Adding strictly correlated electrons to 6 sites of a square lattice

A finite lattice model has any number of electrons, at most two per site. The sites are A (2,0), B (1,1), C (2,1), D (0,2), E (1,2), F (2,2):

      A
    B C
  D E F

The screened pair energy 120 exp(−r/2)/r is rounded to w = 73, 42, 22, 18, 10 at squared distances r² = 1, 2, 4, 5, 8. A pair on one site has w = 220. For 0 ≤ x ≤ 1 the mean occupations are ρ = A x, B 0.3 + x, C 0.5, D 0.5, E 0.75, F 0.55. A plan is a mixture of configurations (lists of occupied sites) with these means, and V(x) is the least mean repulsion of any plan.

The pair energies are
    A   B   C   D   E   F
A 220  42  73  10  18  22
B     220  73  42  73  42
C         220  18  42  73
D             220  73  22
E                 220  73
F                     220

Lower bounds. For a potential u on the sites, let c be the least of repulsion minus summed u over the 729 configurations. Averaging over a plan gives V(x) ≥ c + Σ u_i ρ_i(x), a line of slope u_A + u_B. Each u below is optimal at the stated x, and a configuration that attains c is in brackets.
1. At x = 0, u = (40, 115, 115, 91, 173, 146) has c = 113 − 359 = −246 (AEF) and Σuρ = 347.55 + 155x, so V ≥ 101.55 + 155x.
2. At x = 1, u = (155, 377, 261, 143, 264, 210) has c = 526 − 1262 = −736 (ABBDF) and Σuρ = 628.6 + 532x, so V ≥ −107.4 + 532x.
3. Lines 1 and 2 cross at x ≈ 0.55, where u = (101, 188, 187, 133, 223, 168) has c = 180 − 590 = −410 (ABDF) and Σuρ = 476.05 + 289x, so V ≥ 66.05 + 289x.
4. Lines 1 and 3 cross at x ≈ 0.26, where u = (74, 149, 149, 94, 176, 149) has c = 180 − 466 = −286 (ABDF) and Σuρ = 380.15 + 223x, so V ≥ 94.15 + 223x.
5. Lines 2 and 3 cross at x ≈ 0.71, where u = (143, 346, 233, 143, 233, 182) has c = 526 − 1160 = −634 (ABBDF) and Σuρ = 566.65 + 489x, so V ≥ −67.35 + 489x.
6. Lines 1 and 4 cross at x ≈ 0.11, where u = (71, 146, 146, 91, 173, 146) has c = 113 − 390 = −277 (AEF) and Σuρ = 372.35 + 217x, so V ≥ 95.35 + 217x.
7. Lines 3 and 4 cross at x ≈ 0.43, where u = (82, 168, 168, 113, 203, 168) has c = 180 − 531 = −351 (ABDF) and Σuρ = 435.55 + 250x, so V ≥ 84.55 + 250x.
8. Lines 3 and 5 cross at x ≈ 0.67, where u = (133, 220, 223, 133, 223, 172) has c = 321 − 799 = −478 (ABCE) and Σuρ = 505.85 + 353x, so V ≥ 27.85 + 353x.
9. Lines 2 and 5 cross at x ≈ 0.93, where u = (143, 362, 249, 143, 249, 198) has c = 526 − 1208 = −682 (ABBDF) and Σuρ = 600.25 + 505x, so V ≥ −81.75 + 505x.
10. Lines 4 and 7 cross at x ≈ 0.36, where u = (82, 157, 157, 102, 192, 157) has c = 180 − 498 = −318 (ABDF) and Σuρ = 406.95 + 239x, so V ≥ 88.95 + 239x.
11. Lines 3 and 7 cross at x ≈ 0.47, where u = (82, 188, 168, 133, 223, 168) has c = 180 − 571 = −391 (ABDF) and Σuρ = 466.55 + 270x, so V ≥ 75.55 + 270x.
12. Lines 3 and 8 cross at x ≈ 0.60, where u = (105, 192, 195, 133, 223, 172) has c = 180 − 602 = −422 (ABDF) and Σuρ = 483.45 + 297x, so V ≥ 61.45 + 297x.

Upper bounds. At both ends, and wherever the highest line changes, a plan attains it:
x = 0: 0.25 BDF + 0.25 CDE + 0.2 CE + 0.2 EF + 0.05 BEF + 0.05 CEF costs 0.25·106 + 0.25·133 + 0.2·42 + 0.2·73 + 0.05·188 + 0.05·188 = 101.55.
Lines 1 and 6, x = 6.2/62 = 0.1: 0.25 BDF + 0.25 CDE + 0.2 CE + 0.15 BEF + 0.1 AEF + 0.05 CEF costs 0.25·106 + 0.25·133 + 0.2·42 + 0.15·188 + 0.1·113 + 0.05·188 = 117.05.
Lines 6 and 4, x = 1.2/6 = 0.2: 0.25 BDF + 0.25 CDE + 0.2 AEF + 0.2 BCE + 0.05 BEF + 0.05 CEF costs 0.25·106 + 0.25·133 + 0.2·113 + 0.2·188 + 0.05·188 + 0.05·188 = 138.75.
Lines 4 and 10, x = 5.2/16 = 0.325: 0.25 ABDF + 0.25 CDE + 0.2 BCE + 0.175 BEF + 0.075 AEF + 0.05 CEF costs 0.25·180 + 0.25·133 + 0.2·188 + 0.175·188 + 0.075·113 + 0.05·188 = 166.625.
Lines 10 and 7, x = 4.4/11 = 0.4: 0.25 ABDF + 0.25 CDE + 0.2 BCE + 0.15 ABEF + 0.1 BEF + 0.05 CEF costs 0.25·180 + 0.25·133 + 0.2·188 + 0.15·270 + 0.1·188 + 0.05·188 = 184.55.
Lines 7 and 11, x = 9/20 = 0.45: 0.25 ABDF + 0.25 BCE + 0.2 ABEF + 0.2 CDE + 0.05 BEF + 0.05 CDEF costs 0.25·180 + 0.25·188 + 0.2·270 + 0.2·133 + 0.05·188 + 0.05·301 = 197.05.
Lines 11 and 3, x = 9.5/19 = 0.5: 0.25 ABDF + 0.25 ABEF + 0.25 BCE + 0.15 CDE + 0.05 BCDE + 0.05 CDEF costs 0.25·180 + 0.25·270 + 0.25·188 + 0.15·133 + 0.05·321 + 0.05·301 = 210.55.
Lines 3 and 12, x = 4.6/8 = 0.575: 0.25 ABDF + 0.25 ABEF + 0.25 BCE + 0.125 BCDE + 0.075 ACDE + 0.05 CDEF costs 0.25·180 + 0.25·270 + 0.25·188 + 0.125·321 + 0.075·234 + 0.05·301 = 232.225.
Lines 12 and 8, x = 33.6/56 = 0.6: 0.3 ABEF + 0.2 ABDF + 0.2 BCE + 0.15 BCDE + 0.1 ACDE + 0.05 BCDF costs 0.3·270 + 0.2·180 + 0.2·188 + 0.15·321 + 0.1·234 + 0.05·270 = 239.65.
Lines 8 and 5, x = 95.2/136 = 0.7: 0.3 ABEF + 0.25 BCDE + 0.2 ABCE + 0.2 ABDF + 0.05 BCDF costs 0.3·270 + 0.25·321 + 0.2·321 + 0.2·180 + 0.05·270 = 274.95.
Lines 5 and 9, x = 14.4/16 = 0.9: 0.3 ABEF + 0.2 ABBDF + 0.2 ABCDE + 0.2 ABCE + 0.05 BCDE + 0.05 BCDF costs 0.3·270 + 0.2·526 + 0.2·464 + 0.2·321 + 0.05·321 + 0.05·270 = 372.75.
Lines 9 and 2, x = 25.65/27 = 0.95: 0.25 ABBDF + 0.25 ABCDE + 0.25 ABEF + 0.2 ABCE + 0.05 BCEF costs 0.25·526 + 0.25·464 + 0.25·270 + 0.2·321 + 0.05·376 = 398.
x = 1: 0.25 ABBDF + 0.25 ABCDE + 0.2 ABCE + 0.2 ABEF + 0.05 ABBEF + 0.05 ABCEF costs 0.25·526 + 0.25·464 + 0.2·321 + 0.2·270 + 0.05·647 + 0.05·531 = 424.6.
Mixing neighbouring plans attains it in between, so V is exact throughout. Its greatest sag below its end-to-end chord is 55.73, and relative to that the largest gap was 70% with 2 lines, 19% with 3, 17% with 4, 8.1% with 5 to 7, 0.90% with 8, 0.88% with 9, 0.87% with 10 and 0.31% with 11.

At a kink two potentials are optimal, so their difference stops a combination of counts n from fluctuating:
x | slope | in every optimal plan
0.1 | 155 → 217 | n(ABC) = 1
0.2 | 217 → 223 | n(ABCDEF) = 3
0.325 | 223 → 239 | 2n(E) + n(ABCDF) = 4
0.4 | 239 → 250 | n(BCDEF) = 3
0.45 | 250 → 270 | n(BDE) = 2
0.5 | 270 → 289 | n(AC) = 1
0.575 | 289 → 297 | 2n(C) + n(ABF) = 3
0.6 | 297 → 353 | n(ABC) = 2
0.7 | 353 → 489 | 63n(B) + 5n(ACDEF) = 78
0.9 | 489 → 505 | n(BCEF) = 3
0.95 | 505 → 532 | 5n(BE) + 4n(ACF) = 18
For any bias b between 353 and 489, V(x) − bx is least at x = 0.7. Of the slope's overall rise of 377, the kinks where the total number is sharp carry 6 at x = 0.2 (three electrons) and 136 at x = 0.7 (four electrons).